Using the spin of an open shell in a 2-RDM bound: 7 electrons in 6 orbitals of the radical anion of vinyl acetate with its C1–C2 bond stretched to 2.60 Å

C₄H₆O₂⁻, the radical anion of vinyl acetate (SMILES C=COC(C)=O, with its heavy atoms numbered from the left), with its C1–C2 bond stretched from 1.37 to 2.60 Å. Bond lengths in Å: C4–O6 1.27. We keep 7 electrons in 6 localized ROHF/6-31G* orbitals of the doublet, and freeze the other 40. Filled in the mean field: 1 = σ(C1–C2), 2 = π(C4–O6), 3 = p(C1). Half filled: 4 = p(C2). Empty: 5 = π*(C4–O6), 6 = σ*(C1–C2).

H = Σ h_pq E_pq + ½ Σ (pq|rs)(E_pq E_rs − δ_qr E_ps), where E_pq = a_p†a_q + b_p†b_q, and a and b annihilate up and down electrons. Our bounds are for this finite model, defined by these rounded integrals, with h_pq = h_qp, (pq|rs) = (qp|rs) = (rs|pq) and all others zero. Repulsion integrals under 2 were replaced by their mean field. All energies are in millihartree.
h11 = −2028, h22 = −1678, h33 = −1510, h44 = −1697, h55 = −1247, h66 = −1675, h12 = −1, h13 = −4, h14 = −4, h16 = 61, h23 = 1, h24 = 3, h25 = 65, h34 = −29, h35 = −4, h36 = −5, h45 = −45, h56 = −1
(11|11) = 536, (11|22) = 154, (11|33) = 278, (11|44) = 438, (11|55) = 187, (11|66) = 391, (22|22) = 612, (22|33) = 100, (22|44) = 205, (22|55) = 468, (22|66) = 122, (33|33) = 525, (33|44) = 190, (33|55) = 113, (33|66) = 463, (44|44) = 510, (44|55) = 247, (44|66) = 279, (55|55) = 515, (55|66) = 142, (66|66) = 547
(13|13) = 8, (14|14) = 56, (15|15) = 2, (16|16) = 102, (24|24) = 7, (25|25) = 121, (34|34) = 5, (36|36) = 27, (45|45) = 28, (46|46) = 11
(11|16) = −92, (11|24) = −9, (11|25) = 9, (11|34) = 15, (11|35) = 3, (11|36) = 2, (11|45) = 56, (22|16) = −23, (22|24) = 29, (22|25) = −105, (22|34) = 7, (22|45) = −59, (33|14) = 2, (33|16) = 93, (33|24) = −3, (33|25) = 4, (33|34) = −29, (33|35) = −4, (33|36) = 2, (33|45) = 17, (44|16) = −108, (44|24) = −10, (44|25) = 13, (44|34) = 23, (44|35) = 4, (44|45) = 60, (44|46) = −2, (55|16) = −32, (55|24) = −4, (55|25) = 31, (55|34) = 9, (55|45) = −54, (66|14) = 2, (66|16) = 69, (66|24) = −5, (66|25) = 6, (66|34) = −15, (66|36) = 2, (66|45) = 31
(12|14) = −2, (13|14) = 8, (13|15) = 2, (13|36) = 13, (13|46) = −4, (14|15) = 11, (14|46) = −23, (14|56) = −5, (15|46) = −4, (16|24) = 3, (16|25) = −2, (16|34) = −16, (16|35) = −3, (16|45) = −17, (24|25) = −28, (25|45) = −2, (34|45) = 3, (36|46) = −2, (46|56) = 2

How cheaply can we narrow the window on the energy E of the lowest doublet, and how much comes from its spin alone? The variational 2-RDM (two-electron reduced density matrix) lower bound, or bootstrap, is a semidefinite program. Its unknowns are the one- and two-body moments (expectation values), and it minimizes ⟨H⟩ under conditions that the true state meets. The moments that it finds, the minimizer, need not be those of any state. They can be taken real, and averaged over spin rotations. For an open shell, averaging over rotations makes the program smaller but the bound weaker. We start with the sum rules ⟨N⟩ = 7, ⟨E_pq N⟩ = 7⟨E_pq⟩ and ⟨S²⟩ = ¾, and with ⟨O†O⟩ ≥ 0 for every O that removes two electrons (the P condition), adds two (Q) or moves one (G). Our plan from the start is to take the state with Sz = S in place of the average over rotations. In the first step we compare that with some cheap conditions, and then we set a target for the gap. At each later step we try further conditions, going on to larger ones, up to a limit, if none gains much. We shortlist them by their results, and from that list keep the cheapest that meets the target, or else the cheapest that gains at least two thirds as much as the best.

For orbital 1, say, α1 = a1†a1, β1 = b1†b1, α1′ = 1 − α1, n1 = E11, m1 = 2 − n1, q1 = n1 − 1, S1 is its spin, and z1, s1 and d1 project on zero, single and double occupation. A configuration lists the number of electrons in each orbital. The upper bound comes from a trial state, here the lowest doublet eigenvector, at −6783.61. Its main configurations, with their weights rounded down, are 222100 92.1%, 202120 1.6%, 122101 1.3%, 022102 1.2%, 121201 1.0%, 220102 1.0%. Numbers are computed in floating point unless they are called proved. Proved bounds are rounded outwards. Unproved energies and gains can be off by 1 in their last digit, as we round them so that they add up. Working uses the printed numbers, an expectation value given without working uses the unrounded moments, and a 0 may be a small number rounded.

Step 1. P, Q and G give −6795.69, which leaves a gap of 12.08. We show a few of the moments, rounded, in units of 10⁻³. We mostly pick ones that differ a lot from the trial state's, or that a test below depends on.
moment | meaning | trial state | minimizer
d5 | π*(C4–O6) doubly occupied | 17 | 21
m3 | holes in p(C1) | 42 | 160
m1m3 | holes in σ(C1–C2) times holes in p(C1) | 11 | 85
S3·S4 | spin correlation of p(C1) and p(C2) | 0 | −59
S4·S5 | spin correlation of p(C2) and π*(C4–O6) | 0 | −20
E61 | an electron from σ(C1–C2) to σ*(C1–C2) | 96 | 132
E31² | a pair from σ(C1–C2) to p(C1) | 23 | 36
Against the trial state, the minimizer changes the terms of H that move no electrons by +20.2. Among the others, it saves most on moving an electron from σ(C1–C2) to σ*(C1–C2) (−12.2), then a pair from σ(C1–C2) to σ*(C1–C2) (−8.8), then an electron from p(C2) to π*(C4–O6) (−5.7).

In this step we search separately for inequalities that involve the total spin, and reserve up to two numbered tests for them, even if other kinds of test promise more. To find the other numbered tests, we scan thousands of simple inequalities and equations at the minimizer, and pick a few that it breaks, favouring short ones with a large estimated gain.

(1) While π*(C4–O6) holds one electron, the other orbitals have spin 0 or 1, to make ½ in all. Then S5·S = ½(S² + S5² − (S − S5)²) is ¾ or −¼. So S5·S ≥ −¼ s5.
⟨S5·S⟩ = ⟨¾ s5 + S1·S5 + S2·S5 + S3·S5 + S4·S5 + S5·S6⟩ = ¾(9) + (−1) + (−2) + 5 + (−20) + (−7) = −18.25
⟨¼ s5 + S5·S⟩ = ¼(9) + (−18.25) = −16, which is impossible. The trial state gives 3.6. Mixing in 16/19.6 ≈ 82% of the trial state would repair it, so alone it can close at most that much of the gap.

(2) The spin of p(C2) can couple to π*(C4–O6) only while that holds one electron, and S4·S5 is −¾ in a singlet and ¼ in a triplet. So S4·S5 ≥ −¾ s5.
⟨¾ s5 + S4·S5⟩ = ¾(9) + (−20) = −13.25, which is impossible. The trial state gives 4.3.

(3) An orbital that is empty or doubly occupied acts as a spin ½ (Anderson's pseudospin), which adding a pair flips. W = ¼[(n1 − 1)(n3 − 1) + (E13² + E31²)] is a product of the pseudospins of σ(C1–C2) and p(C1). It is ¼ or −¾ if neither is singly occupied, and otherwise 0. So W ≤ ¼(1 − s3).
⟨¼(1 − s3) − W⟩ = ⟨¼ m1 + ½ z3 − ¼ m1m3 − ½ E31²⟩ = ¼(92) + ½(13) − ¼(85) − ½(36) = −9.75, which is impossible. The trial state gives 3.8.

Erdahl's T1 condition is ⟨O†O + OO†⟩ ≥ 0 for any sum O of products of three annihilators. The three-body terms cancel. T2 is like T1, but for products of a creator followed by two annihilators. Braces limit O to some orbitals. Three sets in braces give the orbitals for each of O's three factors. Doublet or quartet limits O to that spin. We can ask that a few orbitals have a positive reduced density matrix, with only the electron numbers and spins that the other orbitals can complete. Its higher moments are new unknowns, shared with any other condition on those orbitals.
A condition's cost is its number of Lagrange multipliers: one for an equation or inequality, and r(r + 1)/2 for each spin block with r rows, which makes 2034 for P, Q and G. Its least eigenvalue is that of its matrix at the current minimizer, in the moments' units, with a row for each distinct product of operators. Its gain is the rise in the bound when we add it and solve again. A density matrix has a row for each allowed state. Higher moments are chosen to make the least eigenvalue as large as possible, even where kept conditions share them.
Instead of averaging over rotations, we can take the member |ψ⟩ of the multiplet with Sz = S. Its up and down moments are then separate unknowns, the sum rules say that N↑ − 4, N↓ − 3 and S₊ = Σ a_p†b_p annihilate it, and each block has one change in Sz instead of one spin.
To search for good orbitals for a type of condition, we estimate the gains of many choices, solve with up to three of the most promising, and list the best. Other candidates may just take the orbitals of a numbered test. In all we solve with 15 conditions, and list 9.
condition | cost | least eigenvalue | gain
(1) alone | 1 | – | 0.17
density matrix of {4,5} | 15 | −2.2 | 0.29
density matrix of {1,3} | 15 | −4.9 | 0.69
(3) for every choice of orbitals | 30 | – | 0.70
density matrix of {1,3,6} | 104 | −1.7 | 3.91
T1 on {1,3,4,5,6} | 875 | −21 | 2.59
quartet T2 on {1,3,4,5}†{1,3,4,5,6}{2,3,4,5,6} | 1830 | −14 | 2.12
T1 on {2,3,6}{1,3,4,5}{1,2,4,5,6} | 2020 | −21 | 3.61
P, Q and G for Sz = S | 5772 | – | 5.02
Taking Sz = S gains most in this table, but we put a low cap on the others' cost. Adding all of T1 instead would gain 4.14 at a cost of 2695. As planned, we take Sz = S from now on, and the gap falls to 7.06. We set a target of 0.7.

Step 2. The unit is now 10⁻⁴.
moment | meaning | trial state | minimizer
m1n5 | holes in σ(C1–C2) times electrons in π*(C4–O6) | 36 | 284
α3 − β3 | spin density of p(C1) | 201 | 617
α4 − β4 | spin density of p(C2) | 9651 | 8793
S3·S4 | spin correlation of p(C1) and p(C2) | −3 | −324
E61 | an electron from σ(C1–C2) to σ*(C1–C2) | 964 | 1164

(4) In a doublet, the spins of σ(C1–C2) and σ*(C1–C2) are correlated equally along every axis, since 3 S1z S6z − S1·S6 has spin 2, which can't couple ½ to ½.
⟨3 S1z S6z − S1·S6⟩ = ⟨−½ α1′α6 + ½ β1′α6 + ½ α1′β6 + a1†b6†b1a6 − ½ β1′β6⟩ = −½(339) + ½(313) + ½(249) + 103 − ½(488) = −29.5, which is impossible.

(5) X = β1′ + α2′ − α5 takes integer values, so X(X − 1) ≥ 0.
⟨½X(X − 1)⟩ = ⟨α5 + β1′α2′ − β1′α5 − α2′α5⟩ = 277 + 29 − 155 − 208 = −57, which is impossible. The trial state gives 8.2.

T2′ extends T2 by letting each of its two squares add its own single annihilators, on any of the same orbitals, to O. Spin-resolved P, Q and G count only the part of O|ψ⟩ whose spin equals its Sz = M ≥ 0. With O′ = [S₊, O] and O″ = [S₊, O′], its squared norm is ⟨O†O⟩ − ⟨O′†O′⟩/(2M + 2) + ⟨O″†O″⟩/(2(2M + 2)(2M + 3)). The quadrupole sum rules say that all two-body operators of spin 2 have zero expectation in a doublet. A triangle inequality says that the probabilities of an occupation pattern on three spin orbitals and of its opposite have a nonnegative sum.
We solve with 16 conditions, and list 12. From a long list like this one we also drop some at random, but never the best of all.
condition | cost | least eigenvalue | gain
(5) alone | 1 | – | 0.25
quadrupole sum rules | 120 | – | 0.86
T2 on {1,6}†{4}{1,6} | 176 | −95 | 0.62
T2′ on {1,3} | 216 | −24 | 0.03
density matrix of {1,2,5} | 218 | – | 0.28
T1 on {1,3,4,6} | 620 | −213 | 2.25
density matrices of {1,3,4}, {1,3,6} and {1,4,6} | 654 | – | 4.40
spin-resolved Q | 786 | −25 | 0.03
spin-resolved P | 786 | −46 | 0.04
all triangle inequalities | 880 | −58 | 0.47
T2 on {1,3,6} | 1422 | −129 | 1.31
spin-resolved G | 3294 | −104 | 1.16
We keep the density matrices of {1,3,4}, {1,3,6} and {1,4,6}, and the gap falls to 2.66.

Step 3.
moment | meaning | trial state | minimizer
m2n5 | holes in π(C4–O6) times electrons in π*(C4–O6) | 734 | 793
q4n5 | excess electrons in p(C2) times electrons in π*(C4–O6) | 10 | −157
α3 − β3 | spin density of p(C1) | 201 | 429
α4 − β4 | spin density of p(C2) | 9651 | 9233
S3·S4 | spin correlation of p(C1) and p(C2) | −3 | −128

(6) X = α4 + β4 + β5 − 1 takes integer values, so X(X − 1) ≥ 0.
⟨½X(X − 1)⟩ = ⟨1 − α4 − β4 − β5 + α4β4 + α4β5 + β4β5⟩ = 10000 − 9776 − 543 − 223 + 346 + 108 + 21 = −67, which is impossible. The trial state gives 12.3. So alone it can close at most 67/79.3 ≈ 84% of the gap.

(7) This tests the amplitude for moving an electron from p(C2) to π*(C4–O6) with the T1 operators u = a2a5b5 and v = a2a4b5, writing (u,v) for ⟨u†v + vu†⟩.
(u,u) = ⟨α2α5β5 + α2′α5′β5′⟩ = ⟨α2′ − α2′α5 − α2′β5 + α5β5⟩ = 215 − 212 − 188 + 189 = 4
(v,v) = ⟨α2α4β5 + α2′α4′β5′⟩ = ⟨α2′ − α2′α4 − α2′β5 + α4β5⟩ = 215 − 109 − 188 + 108 = 26
(u,v) = ⟨−a5†a4α2′ + a5†a4β5⟩ = −(−18) + 23 = 41
For O = 3u − 2v, (O,O) = 9(4) + 4(26) − 12(41) = −352, which is impossible. The trial state gives 33.

We solve with 17 conditions, and list 12.
condition | cost | least eigenvalue | gain
(6) alone | 1 | – | 0.08
T1 on {2}{5}{4,5} | 22 | −31 | 0.40
T2 on {2,4} | 116 | −41 | 0.04
quadrupole sum rules | 120 | – | 0.41
T1 on {2,3,4,5} | 620 | −81 | 0.80
T1 on {1,3,4,6} | 620 | −52 | 0.30
spin-resolved P | 786 | −5.3 | 0.01
spin-resolved Q | 786 | −27 | 0.06
density matrices of {1,2,4}, {2,4,5}, {2,5,6} and {3,4,5} | 872 | – | 1.25
all triangle inequalities | 880 | −68 | 0.20
T1 on {4}{1,2,4,6}{1,3,4,5} | 1002 | −76 | 0.65
spin-resolved G | 3294 | −68 | 0.54
We keep the density matrices of {1,2,4}, {2,4,5}, {2,5,6} and {3,4,5}, and the gap falls to 1.41.

Step 4.
moment | meaning | trial state | minimizer
m3 | holes in p(C1) | 420 | 617
m3n6 | holes in p(C1) times electrons in σ*(C1–C2) | 536 | 709
α3 − β3 | spin density of p(C1) | 201 | 326
α4 − β4 | spin density of p(C2) | 9651 | 9435
E61 | an electron from σ(C1–C2) to σ*(C1–C2) | 964 | 1012
Against the trial state, the minimizer changes the terms of H that move no electrons by +5.05. Among the others, it saves most on moving an electron from σ(C1–C2) to σ*(C1–C2) (−2.57), then an electron from p(C2) to π*(C4–O6) (−1.05), then two electrons from σ(C1–C2) and p(C2) to π*(C4–O6) and σ*(C1–C2) (−0.92).

(8) This tests the amplitude for moving an electron from p(C1) to p(C2) with the T1 operators u = b1b3b6, v = b1b4b6, w = b1b2b6 and x = b1b5b6.
(u,u) = ⟨β1β3β6 + β1′β3′β6′⟩ = ⟨β6 + β1′β3′ − β1′β6 − β3′β6⟩ = 3
(v,v) = ⟨β1β4β6 + β1′β4′β6′⟩ = ⟨β1′ − β1′β4 − β1′β6 + β4β6⟩ = 0
(w,w) = ⟨β1β2β6 + β1′β2′β6′⟩ = ⟨β6 + β1′β2′ − β1′β6 − β2′β6⟩ = 112
(x,x) = ⟨β1β5β6 + β1′β5′β6′⟩ = ⟨β1′ − β1′β5 − β1′β6 + β5β6⟩ = 61
(u,v) = ⟨−b4†b3β1′ + b4†b3β6⟩ = 14
(u,w) = ⟨−b3†b2β1′ + b3†b2β6⟩ = −19
(u,x) = ⟨−b5†b3β1′ + b5†b3β6⟩ = 9
(v,w) = ⟨−b4†b2β1′ + b4†b2β6⟩ = −1
(v,x) = ⟨−b5†b4β1′ + b5†b4β6⟩ = −7
(w,x) = ⟨−b5†b2β1′ + b5†b2β6⟩ = 3
For O = 6u − 6v + w − x, (O,O) = 36(3) + 36(0) + 112 + 61 − 72(14) + 12(−19) − 12(9) − 12(−1) + 12(−7) − 2(3) = −1141, which is impossible. The trial state gives 106.

The Brillouin conditions are ⟨[H, E_pq]⟩ = 0, which holds in any eigenstate.
We solve with 17 conditions, and list 12.
condition | cost | least eigenvalue | gain
(8) alone | 1 | – | 0.02
(8) with any coefficients | 10 | −16 | 0.03
Brillouin conditions | 15 | – | 0.06
quadrupole sum rules | 120 | – | 0.24
T1 on {2,3,4,5} | 620 | −19 | 0.13
T1 on {1,3,4,6} | 620 | −33 | 0.18
spin-resolved Q | 786 | −12 | 0.03
spin-resolved P | 786 | −6.3 | 0.00
density matrices of {1,2,3}, {1,2,5}, {1,2,6} and {2,3,5} | 872 | – | 0.03
all triangle inequalities | 880 | 0 | 0.00
T1 on {1,6}{1,3,4}{3,4,5,6} | 1572 | −38 | 0.48
spin-resolved G | 3294 | −28 | 0.17
The last addition has cut the gain of all triangle inequalities from 0.20 to 0.00. We keep T1 on {1,6}{1,3,4}{3,4,5,6}, and the gap falls to 0.93.

Step 5.
moment | meaning | trial state | minimizer
m3 | holes in p(C1) | 420 | 554
m3n6 | holes in p(C1) times electrons in σ*(C1–C2) | 536 | 652
α3 − β3 | spin density of p(C1) | 201 | 291
α4 − β4 | spin density of p(C2) | 9651 | 9497
E61 | an electron from σ(C1–C2) to σ*(C1–C2) | 964 | 996

(9) In a doublet, the spins of p(C2) and σ*(C1–C2) are correlated equally along every axis, since S4·S6 − 3 S4z S6z has spin 2, which can't couple ½ to ½.
⟨S4·S6 − 3 S4z S6z⟩ = ⟨−½ α4α6 + ½ β4α6 + ½ α4β6 − a4†b6†b4a6 − ½ β4β6⟩ = −½(325) + ½(175) + ½(366) − 79 − ½(74) = −8, which is impossible.

(10) This tests the amplitude for moving an electron from π(C4–O6) to p(C1) with the T1 operators u = b1b3b6 and v = b1b2b6.
(u,u) = ⟨β1β3β6 + β1′β3′β6′⟩ = ⟨β6 + β1′β3′ − β1′β6 − β3′β6⟩ = 389 + 71 − 274 − 186 = 0
(v,v) = ⟨β1β2β6 + β1′β2′β6′⟩ = ⟨β6 + β1′β2′ − β1′β6 − β2′β6⟩ = 389 + 18 − 274 − 18 = 115
(u,v) = ⟨−b3†b2β1′ + b3†b2β6⟩ = −14 + (−16) = −30
For O = 6u + v, (O,O) = 36(0) + 115 + 12(−30) = −245, which is impossible. The trial state gives 105.

We solve with 27 conditions, and list 12.
condition | cost | least eigenvalue | gain
(10) with any coefficients | 3 | −6.8 | 0.00
quadrupole sum rules | 120 | – | 0.14
T1 on {2,4}{3,4,5}{3,4,5} | 400 | −8.3 | 0.03
T1 on {1,2,3,6} | 620 | −7.0 | 0.00
spin-resolved Q | 786 | −11 | 0.01
spin-resolved P | 786 | −4.2 | 0.00
all triangle inequalities | 880 | 0.35 | 0.00
T1 on {1,3,4,5,6} | 2660 | −12 | 0.09
T2′ on {1,2,3,6}†{1,6}{1,3,6} | 2912 | −3.7 | 0.00
spin-resolved G | 3294 | −26 | 0.06
all of T1 | 8610 | −20 | 0.22
T2 on {1,3,4,5,6}†{1,4,6}{1,3,5,6} | 23240 | −14 | 0.42
We keep T2 on {1,3,4,5,6}†{1,4,6}{1,3,5,6}, and the gap falls to 0.51.

That meets the target. All three spin-resolved conditions and the quadrupole sum rules, in place of our additions, would leave 5.16. Leaving out each addition in turn would lose 0.11, 0.53, 0.05 and 0.42. So T1 on {1,6}{1,3,4}{3,4,5,6}, the costliest that the target can spare, could now be dropped, which would save 1572 and leave a gap of 0.56. For comparison, P, Q and G for Sz = S would leave 2.50 with all of T1 at a cost of 8610, or 0.07 with all of T2′ at a cost of 109632.

For the conditions that we kept, the Lagrange multipliers write H as a constant plus terms with nonnegative expectation values (a sum-of-squares certificate, too long to print). Rounding them and the trial state, checking in exact arithmetic and rounding the result outwards proves −6784.12 ≤ E ≤ −6783.60.
Evaluating the certificate in the trial state shows where the remaining gap is, rounded so as to add up: 0.07 in Q, 0.18 in G, 0.07 in the density matrices of {1,3,4}, {1,3,6} and {1,4,6}, 0.04 in the density matrices of {1,2,4}, {2,4,5}, {2,5,6} and {3,4,5}, 0.01 in T1 on {1,6}{1,3,4}{3,4,5,6} and 0.14 in T2 on {1,3,4,5,6}†{1,4,6}{1,3,5,6}. The other condition has under 0.01.